Ground state of 13 particles with the Yukawa repulsion exp(−r)/r in a 2D quartic trap

13 identical classical particles move in 2 dimensions, each with the energy U = ρ⁴/4 at distance ρ from the centre. Each of the 78 pairs adds v = exp(−r)/r, with r the straight-line distance. Enclose the lowest energy E₀ over all configurations.

Bounds, including the cost of any other n, are rounded outwards (lower ones down, upper ones up). Gaps come from the printed bounds.

The tangent in r² at r = 1.69 gives v ≥ 0.25603 − 0.051417r² (rounded outwards). As Σ_pairs r² ≤ 13 Σρ², each particle is left with U − 0.668421ρ² ≥ −0.44679, and E₀ ≥ 14.16. A regular 13-gon at ρ = 1.28 has the distances 0.613, 1.19, 1.698, 2.107, 2.394, 2.541. Unrounded, they give v = 0.885, 0.256, 0.108, 0.0577, 0.0381, 0.0310, with U = 0.6711, so E₀ ≤ 26.61.

The best of 600 numerical descents (one mirror line), with its particles grouped by ρ, and with distances and energies from the unrounded positions:
particles | ρ | azimuths φ (°) | nearest r | ΣU | Σv within
3 | 0.54 to 0.55 | 60 180 300 | 0.85 to 0.86 | 0.06568 | 1.24108
10 | 1.29 to 1.39 | 0 35 73 108 143 180 217 252 287 325 | 0.8 to 0.85 | 8.24965 | 7.46585
Pairs between rows add 6.81713. The total, verified and rounded up, gives E₀ ≤ 23.8394.

Let K(x, x′) = Σ_m K_m(ρ, ρ′) cos m(φ − φ′). If each K_m is a positive semidefinite form in a few functions of ρ, then Σ_ij K, with i = j included, is a sum of squares. Subtracting it and sharing the one-body terms among the pairs gives E₀ ≥ 78 min [v − 2K(x, x′) + W(x) + W(x′)] with W = [U − K(x, x)]/12. With functions adapted to the trial configuration above, a semidefinite program picks K at sampled positions, and the minimum is then bounded rigorously on small cells, and far out by the growth of U. Its dual, the relaxed optimum, is a pair distribution that no configuration need have. The table gives its (uncertified) particle count and mean ρ in zones cut midway between the rows above. Gaps are relative to 13a|v′(a)| = 12.9, with a = 0.810 the median nearest distance.
functions for m = 0, 1, … | relaxed optimum | lower bound | gap | seconds
3 1 1 1 | 0.88 at 0.58, 12.12 at 1.14 | 19.81 | 31% | 4.6
4 2 2 1 1 | 1.89 at 0.52, 11.11 at 1.29 | 22.05 | 14% | 4.3
5 3 3 2 2 2 1 1 | 3.05 at 0.58, 9.95 at 1.35 | 23.618 | 1.7% | 5.1
6 5 4 4 4 3 3 2 2 1 1 1 | 3.09 at 0.56, 9.91 at 1.35 | 23.8285 | 0.084% | 9.7
8 7 6 6 5 5 5 4 4 3 3 2 2 2 1 1 1 | 3.04 at 0.55, 9.96 at 1.35 | 23.8326 | 0.053% | 11

A harmonic costs nothing on a thin ring where its own sum vanishes. On the trial's largest row, the unrounded angles give Σ_ij cos m(φ − φ′) = 6×10⁻⁵, 3×10⁻⁷, 0.03, 0.001, 9×10⁻⁸, 0.003, 0.17, 4×10⁻⁶, 0.004, 99.28, 0.01, 8×10⁻⁵, 0.6, 0.02 for m = 1 to 14. Most of the best kernel's gap of 0.0068 is lost in passing from sampled positions to whole cells.

The number n of particles with ρ < 0.9375 is 3 in the trial and 3.04 in the best kernel's relaxed optimum. Once n is fixed, pairs with two, one or no particles there can have separate minima. For n = 3 a new kernel gives 3 × 0.2823525 + 30 × 0.3045827 + 45 × 0.3077781 ≥ 23.8345. One more kernel is made for n = 0 to 2 together and one for n = 4 to 13 together (42 s in all), and each n takes the best bound from any kernel, the earlier ones included:
n | E, at least
0 | 24.3533
1 | 24.2003
2 | 24.0124
3 | 23.8345
4 | 23.9214
5 | 24.0755
6 to 13 | 24.2284
Every ground state thus has n = 3, and any other n costs at least 0.082 more. In all, 23.8345 ≤ E₀ ≤ 23.8394, a gap of 0.038% against the tangent's 75%.